Whole electrons as constraints: quartet BeP as its bond stretches, (7e, 8o)

The bond length is set to r = 2.09, 4.2, 5.2 and 6.7 Å. At each point H is the Coulomb Hamiltonian of 7 electrons in the 8 active orbitals of a ⁴A₂ CASSCF/def2-TZVP solution, with 6 inner orbitals (4 a₁, 1 b₁, 1 b₂) kept full. This finite model is defined by its integrals in double precision, and its lower bounds say nothing about the continuum.

The active orbitals are rotated to diagonalize their Löwdin population on one side of the bond, A (Be), assigned to A if that exceeds ½, and made natural within each side. At 6.7 Å, A has orbitals 1 and 2 of these (C2v labels), where outer means beyond the valence shells:
1 (a₁): Be 2sσ
2 (a₁): Be 2pσ
3 (a₁): P 3sσ
4 (b₁): P 3pπ
5 (b₂): P 3pπ
6 (a₁): P 3pσ
7 (b₁): outer P dπ
8 (b₂): outer P dπ

E(r) is H's lowest quartet eigenvalue, in millihartree (mEh) from −355.363 hartree, and the stretching energy is E(6.7 Å) − E(2.09 Å). Do the density-matrix lower bounds share out fractions of an electron, and what does it buy to forbid that?

Energy bounds are rounded outwards (lower ones down, upper ones up). The gaps and percentages that follow come from the printed numbers, and are rounded up where marked ≤.

⟨H⟩ is linear in the one- and two-electron density matrices (the moments), so its minimum under conditions that every state obeys is a lower bound, here certified in interval arithmetic. The minimizing moments are called the optimum. With annihilators a, occupations n = a†a and their total N, ⟨B†B⟩ ≥ 0 for any linear combination B of monomials aa (D), a†a† (Q) or a†a (G). For aaa (T1) or a†aa (T2), the three-electron terms cancel in ⟨B†B + BB†⟩ ≥ 0. With S_z = S = 3/2, the sum rules are ⟨X(N↑ − 5)⟩ = ⟨X(N↓ − 2)⟩ = ⟨XS₊⟩ = 0 for X = 1 or a†a.

A count K, meaning a sum of occupations with integer coefficients, has integer eigenvalues, so ⟨(K − j)(K − j − 1)⟩ ≥ 0 for every whole j. This cut is linear in the moments. It says that if ⟨K⟩ has the fractional part f, then K's variance is at least f(1 − f), where G only asks for 0.

Full CI gives a numerically exact trial state Ψ, and a stretching energy of 35.951 mEh. Each lower bound below is followed by its gap to the trial energy, as a share of that. N_A counts the active electrons on A, and is listed by its mean and variance (rounded and uncertified). A ! marks a variance that no state could have.
r | E ≤ | N_A in Ψ | E ≥ by DQG | its N_A | E ≥ by DQG+T1+T2 | its N_A
2.09 Å | −0.018 | 1.034, 0.045 | −5.92 (16%) | 1.034, 0.044 | −0.118 (0.28%) | 1.034, 0.045
4.2 Å | 36.425 | 2.003, 0.009 | 32.80 (10%) | 1.999, 0.012 | 36.416 (0.025%) | 2.003, 0.009
5.2 Å | 35.940 | 2.001, 0.001 | 32.99 (8.2%) | 1.997, 0.001 ! | 35.938 (≤ 0.0056%) | 2.001, 0.001
6.7 Å | 35.933 | 2.000, 0.000 | 33.08 (7.9%) | 1.996, 0.000 ! | 35.932 (≤ 0.0028%) | 2.000, 0.000
So at 6.7 Å, DQG shares the charge between the sides as no state or mixture of states could. (A's number of orbitals is 2 at 6.7 Å but 1 at 2.09 Å, which shifts N_A between rows by itself.)

At 6.7 Å, Ψ has the leading weights |20211100⟩ 0.919, |02211100⟩ 0.051, |20121010⟩ 0.0067, |20112001⟩ 0.0067 (digits are occupations), and the mean occupations 1.89, 0.11, 1.97, 1.00, 1.00, 1.00, 0.02, 0.02. The DQG optimum has 1.87, 0.13, 1.97, 1.00, 1.00, 1.00, 0.02, 0.02. A search over coefficients 0 and ±1 now adds, at first one at a time, cuts that are violated by over 0.001 (n with no arrow counts both spins). Each line describes the optimum under the cuts above it, only the first few are shown, and a sum marked ≈ was taken before rounding. From DQG, each line's cut is the best of up to six tried, except an opening one for N_A.

From DQG, where E ≥ 33.08:
K = N_A = n₁ + n₂ has the mean 1.9964 and the variance 0.0002, below 0.9964×0.0036 = 0.0036 (in Ψ, 2.0000 and 0.0000). Imposing ⟨(K − 1)(K − 2)⟩ ≥ 0 gives E ≥ 33.13, with 1.8% of the gap closed.
K = n₃↑ + n₄↑ + n₅↑ + n₆↓ + n₇↓ + n₈↓ has the mean 2.9854 and the variance 0.0079, below 0.9854×0.0146 = 0.0144 (in Ψ, 2.9986 and 0.0029). Imposing ⟨(K − 2)(K − 3)⟩ ≥ 0 gives E ≥ 33.20, with 4.2% of the gap closed so far.
K = n₃↓ + n₆↓ + n₇↓ + n₈↓ − n₆↑ has the mean 0.0167 and the variance 0.0120, below 0.0167×0.9833 = 0.0164 (in Ψ, 0.0001 and 0.0001). Imposing ⟨K(K − 1)⟩ ≥ 0 gives E ≥ 33.26, with 6.3% of the gap closed so far.
K = n₄↑ + n₇↑ − n₄↓ − n₇↓ has the mean 0.9848 and the variance 0.0098, below 0.9848×0.0152 = 0.0150 (in Ψ, 1.0000 and 0.0000). Imposing ⟨K(K − 1)⟩ ≥ 0 gives E ≥ 33.30, with 7.7% of the gap closed so far.
K = n₅↑ + n₈↑ − n₅↓ − n₈↓ has the mean 0.9848 and the variance 0.0080, below 0.9848×0.0152 = 0.0150 (in Ψ, 1.0000 and 0.0000). Imposing ⟨K(K − 1)⟩ ≥ 0 gives E ≥ 33.40, with 11% of the gap closed so far.

At 4.2 Å, the orbitals are 1 [Be 2sσ, a₁], 2 [Be 2pσ, a₁], 3 [P 3sσ, a₁], 4 [P 3pπ, b₁], 5 [P 3pπ, b₂], 6 [P 3pσ, a₁], 7 [outer P dπ, b₁] and 8 [outer P dπ, b₂], with the first 2 on A. Ψ has the leading weights |20211100⟩ 0.910, |02211100⟩ 0.050, |20121010⟩ 0.0067, |20112001⟩ 0.0067, and the mean occupations 1.89, 0.11, 1.97, 1.00, 1.00, 1.00, 0.02, 0.02. The DQG optimum has 1.86, 0.14, 1.97, 1.00, 1.00, 1.00, 0.02, 0.02.

From DQG, where E ≥ 32.80:
K = n₂↓ + n₃↓ + n₇↑ + n₈↑ has the mean 1.0625 and the variance 0.0522, below 0.0625×0.9375 = 0.0586 (in Ψ, 1.0534 and 0.0524). Imposing ⟨(K − 1)(K − 2)⟩ ≥ 0 gives E ≥ 32.82, with 0.6% of the gap closed.
K = n₁↓ + n₃ + n₇ + n₈ has the mean 2.9226 and the variance 0.0663, below 0.9226×0.0774 = 0.0714 (in Ψ, 2.9439 and 0.0577). Imposing ⟨(K − 2)(K − 3)⟩ ≥ 0 gives E ≥ 32.85, with 1.4% of the gap closed so far.
K = n₄↑ + n₇↑ − n₄↓ − n₇↓ has the mean 0.9861 and the variance 0.0101, below 0.9861×0.0139 = 0.0137 (in Ψ, 1.0000 and 0.0001). Imposing ⟨K(K − 1)⟩ ≥ 0 gives E ≥ 32.87, with 1.9% of the gap closed so far.
K = n₅↑ + n₈↑ − n₅↓ − n₈↓ has the mean 0.9863 and the variance 0.0090, below 0.9863×0.0137 = 0.0135 (in Ψ, 1.0000 and 0.0001). Imposing ⟨K(K − 1)⟩ ≥ 0 gives E ≥ 32.92, with 3.3% of the gap closed so far.

The lower bounds after up to 42 such cuts each (at most 12 a round), with the share of each gap that the cut for N_A alone closes, and that all of them close (– if the search found none violated by over 0.001 at the start, or there was no gap):
r | DQG and cuts | N_A alone | all cuts | DQG+T1+T2 and cuts | N_A alone | all cuts
2.09 Å | −5.92 (16%) | – | – | −0.118 (0.28%) | – | –
4.2 Å | 33.01 (9.5%) | – | 5.8% | 36.416 (0.025%) | – | –
5.2 Å | 33.37 (7.1%) | 0.7% (E ≥ 33.01) | 13% | 35.938 (≤ 0.0056%) | – | –
6.7 Å | 33.59 (6.5%) | 1.8% (E ≥ 33.13) | 18% | 35.932 (≤ 0.0028%) | – | –

At 6.7 Å, DQG with cuts (38 s, the whole search included) is still looser than DQG+T1+T2 without (15 s). In this orbital space the stretching energy is at least 33.08 − (−0.018) = 33.098 mEh by DQG, and at least 35.932 − (−0.018) = 35.95 by DQG+T1+T2.